6 to 27 fermions held together by springs and Coulomb repulsion

N identical fermions move in the three-dimensional continuum at zero total momentum, with H = Σpᵢ²/2m + Σv(rᵢⱼ) over all pairs and v(r) = r² + 3/r. Units are ħ = m = 1. They have four spin states. Bound the bottom E of the spectrum when these hold 2 + 2 + 1 + 1, 5 + 5 + 4 + 2, 14 + 6 + 3 + 3 or 8 + 7 + 7 + 5 particles.

Bounds are rounded outwards (lower ones down, upper ones up). Gaps come from the printed numbers.

Pairs. At zero total momentum H is the sum over pairs of ap² + v with a = 2/N (Hall–Post), so an even pair is above that operator's lowest even level, and an odd pair above its lowest odd one. Even pairs outnumber odd ones by at most Σ(column − row) over the Young diagram whose columns are the spin populations.
Stars. H is also half the sum, over each choice of a central particle, of the others moving independently around it in ap² + v with a = 1/(N − 1) (Lévy-Leblond). They must fill its levels by Pauli's rule. Let Fₙ be the sum of the lowest n states; labels such as 1p count the levels within a partial wave. A spin state with n particles then contributes [(N − n)Fₙ + nFₙ₋₁]/2.
Upper bounds come from determinants of oscillator orbitals, the lowest being exp(−r²/2s), filled in the order x, y, z, xx, xy, xz, yy, …. With Q quanta, their internal kinetic energy is (Q + (3/2)(N − 1))/2s, and their potential energy is a sum of Talmi integrals Iₖ, the means of v in the densities r²ᵏ exp(−r²/2s). As v is convex in r², any tangent α + λr² lies below it, and that solvable problem bounds E from the same side (envelope theory).

N = 2 + 2 + 1 + 1. At a = 1/3 the even and odd levels are at least 4.987 and 5.482. The diagram gives 5, so at least 5 of the 15 pairs are odd, and E ≥ 10 × 4.987 + 5 × 5.482 ≥ 77.28. At a = 1/5 the lowest states are at or above 4.738 (1s) and 5.045 (1p ×3), so E ≥ 4 F₂ + 7 F₁ = 4 × 9.783 + 7 × 4.738 ≥ 72.29. The determinant has Q = 2 and ⟨H⟩ = 4.75/s + (39/4)I₀ + (9/2)I₁ + (3/4)I₂. At s = 0.534, I₀, I₁, … ≈ 4.8776, 4.8537, 5.4850, so ⟨H⟩ ≈ 8.90 + 73.51 and E ≤ 82.41. The tangent at r = 1.34 has α ≈ 3.358 and λ ≈ 0.3766, so E ≥ 15α + 9.5√(12λ) ≥ 70.56.

N = 5 + 5 + 4 + 2. At a = 1/8 the even and odd levels are at least 4.563 and 4.758. The diagram gives −8, so at least 64 of the 120 pairs are odd, and E ≥ 56 × 4.563 + 64 × 4.758 ≥ 560.0. At a = 1/15 the lowest states are at or above 4.388 (1s), 4.493 (1p ×3) and 4.686 (1d ×5), so E ≥ 11 F₅ + 11 F₄ + 2 F₃ + 7 F₂ + F₁ = 11 × 22.553 + 11 × 17.867 + 2 × 13.374 + 7 × 8.881 + 1 × 4.388 ≥ 537.9. The determinant has Q = 14 and ⟨H⟩ = 18.25/s + (2753/64)I₀ + (877/16)I₁ + (351/32)I₂ + (153/16)I₃ + (105/64)I₄. At s = 0.382, I₀, I₁, … ≈ 5.019, 4.492, 4.740, 5.208, 5.776, so ⟨H⟩ ≈ 47.8 + 573.4 and E ≤ 621.2. The tangent at r = 1.28 has α ≈ 3.516 and λ ≈ 0.2847, so E ≥ 120α + 36.5√(32λ) ≥ 532.0.

N = 14 + 6 + 3 + 3. At a = 1/13 the even and odd levels are at least 4.423 and 4.544. The diagram gives −91, so at least 208 of the 325 pairs are odd, and E ≥ 117 × 4.423 + 208 × 4.544 ≥ 1462. At a = 1/25 the lowest states are at or above 4.283 (1s), 4.346 (1p ×3), 4.465 (1d ×5) and 4.633 (1f ×7), so E ≥ 6 F₁₄ + 7 F₁₃ + 10 F₆ + 3 F₅ + 23 F₃ + 3 F₂ = 6 × 62.811 + 7 × 58.178 + 10 × 26.251 + 3 × 21.786 + 23 × 12.975 + 3 × 8.629 ≥ 1436. The determinant has Q = 38 and ⟨H⟩ = 37.75/s + (297/4)I₀ + (2591/16)I₁ − (329/8)I₂ + 144I₃ − (421/8)I₄ + (617/16)I₅. At s = 0.305, I₀, I₁, … ≈ 5.249, 4.414, 4.447, 4.726, 5.116, 5.566, so ⟨H⟩ ≈ 124 + 1548 and E ≤ 1672. The tangent at r = 1.27 has α ≈ 3.543 and λ ≈ 0.2677, so E ≥ 325α + 75.5√(52λ) ≥ 1433.

N = 8 + 7 + 7 + 5. At a = 2/27 the even and odd levels are at least 4.414 and 4.530. The diagram gives −44, so on average at least 197.5 of the 351 pairs are odd, and E ≥ 153.5 × 4.414 + 197.5 × 4.530 ≥ 1572. At a = 1/26 the lowest states are at or above 4.276 (1s), 4.337 (1p ×3) and 4.452 (1d ×5), so E ≥ 9.5 F₈ + 24 F₇ + 7 F₆ + 11 F₅ + 2.5 F₄ = 9.5 × 35.095 + 24 × 30.643 + 7 × 26.191 + 11 × 21.739 + 2.5 × 17.287 ≥ 1534. The determinant has Q = 34 and ⟨H⟩ = 36.5/s + (6265/64)I₀ + (1181/8)I₁ + (941/32)I₂ + (207/4)I₃ + (1557/64)I₄. At s = 0.321, I₀, I₁, … ≈ 5.188, 4.422, 4.500, 4.820, 5.248, so ⟨H⟩ ≈ 114 + 1670 and E ≤ 1784. The tangent at r = 1.25 has α ≈ 3.600 and λ ≈ 0.2320, so E ≥ 351α + 73√(54λ) ≥ 1521.

Summary. The first bound puts every pair in the even level. The gap is between the best lower bound and the upper one, relative to the trial state's kinetic energy.
N | no Pauli rule | parity | stars | envelope | upper bound | gap
2 + 2 + 1 + 1 | 74.80 | 77.28 | 72.29 | 70.56 | 82.41 | 58% (parity)
5 + 5 + 4 + 2 | 547.5 | 560.0 | 537.9 | 532.0 | 621.2 | 128% (parity)
14 + 6 + 3 + 3 | 1437 | 1462 | 1436 | 1433 | 1672 | 169% (parity)
8 + 7 + 7 + 5 | 1549 | 1572 | 1534 | 1521 | 1784 | 186% (parity)